Choosing moments to bound the energy of heptafulvalene in the Pariser–Parr–Pople model

The molecule is C₁₄H₁₂, with the SMILES C1=CC=CC(=C2C=CC=CC=C2)C=C1. Its 14 carbons, numbered in that order, have one π orbital each, and the 15 bonds are 1–2–…–12, 13–14, 1–14, 5–13 and 6–12. The Hamiltonian is H = −Σ tᵢⱼhᵢⱼ + U Σ nᵢ↑nᵢ↓ + Σ Vᵢⱼ(nᵢ − 1)(nⱼ − 1), where hᵢⱼ = Σσ (c†ᵢσ cⱼσ + h.c.) hops along a bond. The hopping tᵢⱼ is 2.6 eV on 1–2, 3–4, 5–6, 7–8, 9–10, 11–12 and 13–14, and 2.2 eV on the other bonds, with U = 11.13 eV. The geometry is idealized as flat, with bonds of 1.4 Å, regular rings and radial bonds from the rings; 4–5–6–7 is trans. The last sum has each pair of atoms once. At r Å apart, Vᵢⱼ is the Mataga–Nishimoto form U/(1 + Ur/14.4) rounded to 0.01 eV, which at the shortest distances gives 5.35 eV at 1.40 Å, 3.93 eV at 2.37 Å and 3.77 eV at 2.523 Å.

E₀ is the lowest energy of this finite lattice model with 14 π electrons. Which of 11 families of constraints raise a lower bound on it most cheaply?

Bounds are rounded outwards (lower ones down, upper ones up), and in the table of candidates, shares between 1.5% and 2% are rounded down. Unless stated otherwise, gaps and percentages come from the printed numbers.

The Hückel levels are −5.367, −4.565, −3.617, −3.062 (twice), −2.317, 0.016, 1.323 (twice), 1.683, 3.768, 4.340 (twice) and 5.200 eV, so 14 free electrons close a shell below a gap of 1.307 eV, at a total of −43.95 eV. With the interaction, the best determinant found, which breaks spin symmetry with |n↑ − n↓| up to 0.51, gives E₀ ≤ −23.080 eV, and a matrix-product state of bond dimension 200 gives E₀ ≤ −26.860 eV. Their difference, 3.780 eV, serves as the correlation energy.

A ground state makes the matrix ⟨A†B⟩ positive semidefinite for A, B in any list of operators, and has ⟨A†(Σnᵢ − 14)⟩ = 0, so the least ⟨H⟩ under these conditions is a lower bound. The first list has 1, cᵢσ, nᵢ, nᵢ↑nᵢ↓, cᵢ↑cᵢ↓, the spins Sᵢ and their adjoints. Averaging over spin rotations and the four permutations of the atoms that preserve H leaves 194 unknown moments, and the bound is −43.833 eV. No state has the optimal moments found. They make atom 1 empty, single and double with probabilities p₀ = 0.000, p₁ = 1.000 and p₂ = 0.000, for which Cauchy–Schwarz limits √(⟨h₁₂⟩² + ⟨h₁,₁₄⟩²) to √(8p₁)(√p₀ + √p₂) = 0.00, yet they have √(1.667² + 0.817²) = 1.86.

At atom 5 the equations of motion are
  [c₅↑, H] = −2.2c₄↑ − 2.6c₆↑ − 2.2c₁₃↑ + 11.13n₅↓c₅↑ + φc₅↑,
  [n₅↓c₅↑, H] = 11.13n₅↓c₅↑ + φn₅↓c₅↑ − 2.2(n₅↓c₄↑ − S⁻₅c₄↓ + c†₄↓c₅↑c₅↓) − 2.6(n₅↓c₆↑ − S⁻₅c₆↓ + c†₆↓c₅↑c₅↓) − 2.2(n₅↓c₁₃↑ − S⁻₅c₁₃↓ + c†₁₃↓c₅↑c₅↓),
where φ = 5.35(n₄ − 1) + 5.35(n₆ − 1) + 5.35(n₁₃ − 1) + 3.93(n₇ − 1) + … is the potential of the other atoms.
They suggest some of these 11 candidates, each taken together with adjoints, spin-rotated images and i ↔ j:
- Hubbard operators: nᵢ↓cᵢ↑ on the 14 atoms
- bond hops: c†ᵢσ cⱼσ′ on the 15 bonds
- bond pairs: cᵢσ cⱼσ′ on the 15 bonds
- spin-dressed electrons: Sᶻᵢcⱼ↑ + S⁻ᵢcⱼ↓ on the 15 bonds
- charge-dressed electrons: nᵢcⱼ↑ on the 15 bonds
- exchange operators: Sᵢ·Sⱼ on the 15 bonds
- spin twists: Sᵢ×Sⱼ on the 15 bonds
- distant spin dressings: Sᶻᵢcₖ↑ + S⁻ᵢcₖ↓ on the 18 pairs i, k two bonds apart
- distant charge dressings: nᵢcₖ↑ on the 18 pairs i, k two bonds apart
- two-site density matrices: ρ ⪰ 0 on the 15 bonds
- three-site density matrices: ρ ⪰ 0 on the 18 connected triples

Each round tries every candidate left. The table gives the share of the remaining gap that it closes, and in brackets the moments that it adds. Of those that close at least 2% and a third of the round's largest share, the best per added moment is kept. A row ends when its family is kept. We stop after six rounds. Figures for sets whose bounds aren't printed use unrounded values.

candidate | round 1 | round 2 | round 3 | round 4 | round 5 | round 6
Hubbard operators | 71% (74) | 59% (61)
bond hops | 79% (267) | 71% (259) | 44% (259)
bond pairs | 44% (117) | 21% (109) | 0% (109) | 0.4% (99) | 6% (99) | 1% (90)
spin-dressed electrons | 0% (214) | 27% (201) | 31% (291) | 39% (277)
charge-dressed electrons | 49% (214) | 27% (201) | 42% (291) | 18% (277) | 21% (455) | 17% (414)
exchange operators | 0% (124) | 0% (124) | 0% (124) | 0% (178) | 0.1% (169) | 0.4% (146)
spin twists | 0% (31) | 10% (31) | 0% (31) | 5% (83) | 2% (74) | 1.7% (69)
distant spin dressings | 0% (281) | 8% (281) | 13% (372) | 25% (352) | 16% (575) | 16% (566)
distant charge dressings | 1% (280) | 4% (280) | 23% (371) | 9% (351) | 14% (591) | 10% (564)
two-site density matrices | 30% (13)
three-site density matrices | 62% (341) | 46% (328) | 31% (314) | 18% (272) | 17% (235)

round | added | moments | largest block | seconds for the kept set | E₀ ≥ | gap/correlation energy
1 | two-site density matrices | 207 | 8 | 0.3 | −38.768 | 315%
2 | Hubbard operators | 268 | 8 | 0.4 | −31.757 | 130%
3 | bond hops | 527 | 16 | 1 | −29.625 | 73%
4 | spin-dressed electrons | 804 | 16 | 1.7 | −28.556 | 45%
5 | three-site density matrices | 1039 | 16 | 2.7 | −28.271 | 37%
6 | charge-dressed electrons | 1453 | 24 | 7.2 | −28.037 | 31%

The spin-dressed electrons work together with the two-site density matrices: they raise the bound by under 0.001 eV in round 1, but by 3.267 eV in round 2. Once the bond hops are in, the gain from charge-dressed electrons falls from 2.051 eV to 0.503 eV. Leaving one family out of the final set multiplies its gap by 1.00 (two-site density matrices), 1.39 (Hubbard operators), 1.46 (bond hops), 1.66 (spin-dressed electrons), 1.13 (three-site density matrices) and 1.20 (charge-dressed electrons).

Here are some uncertified moments of the optima found, beside the symmetry-averaged trial state's. Some spin correlations are left out.

moment | round 1 | round 2 | round 6 | trial state
⟨n₁⟩ | 1.000 | 0.999 | 0.996 | 0.995
⟨n₃⟩ | 1.005 | 1.002 | 1.004 | 1.006
⟨n₄⟩ | 0.995 | 0.996 | 0.991 | 0.985
⟨n₅⟩ | 1.000 | 1.006 | 1.019 | 1.030
⟨n₁↑n₁↓⟩ | 0.062 | 0.140 | 0.141 | 0.147
⟨n₃↑n₃↓⟩ | 0.066 | 0.142 | 0.146 | 0.152
⟨n₄↑n₄↓⟩ | 0.062 | 0.137 | 0.139 | 0.143
⟨n₅↑n₅↓⟩ | 0.045 | 0.159 | 0.169 | 0.180
⟨h₁₂⟩ | 1.296 | 1.381 | 1.410 | 1.557
⟨h₁,₁₄⟩ | 1.198 | 0.963 | 0.849 | 0.670
⟨h₃₄⟩ | 1.323 | 1.393 | 1.407 | 1.554
⟨h₄₅⟩ | 0.995 | 0.908 | 0.839 | 0.660
⟨h₅₆⟩ | 1.139 | 1.120 | 1.154 | 1.379
⟨S₁·S₂⟩ | – | – | −0.394 | −0.434
⟨S₁·S₁₄⟩ | – | – | −0.185 | −0.089
⟨S₃·S₄⟩ | – | – | −0.391 | −0.433
⟨S₄·S₅⟩ | – | – | −0.176 | −0.083

The mean occupations per one-electron orbital, each rounded on its own, are:

level | round 1 | round 2 | round 6 | trial state
−5.367 | 1.999 | 1.981 | 1.938 | 1.942
−4.565 | 2.000 | 1.970 | 1.921 | 1.926
−3.617 | 1.991 | 1.959 | 1.921 | 1.901
−3.062 | 1.984 | 1.941 | 1.905 | 1.884
−2.317 | 1.965 | 1.910 | 1.873 | 1.815
0.016 | 1.415 | 1.223 | 1.434 | 1.730
1.323 | 0.304 | 0.350 | 0.311 | 0.178
1.683 | 0.028 | 0.225 | 0.238 | 0.246
3.768 | 0.010 | 0.049 | 0.064 | 0.100
4.340 | 0.005 | 0.037 | 0.066 | 0.078
5.200 | 0.008 | 0.026 | 0.048 | 0.062

With the multipliers checked in interval arithmetic, the families kept give −28.037 ≤ E₀ ≤ −26.860 eV.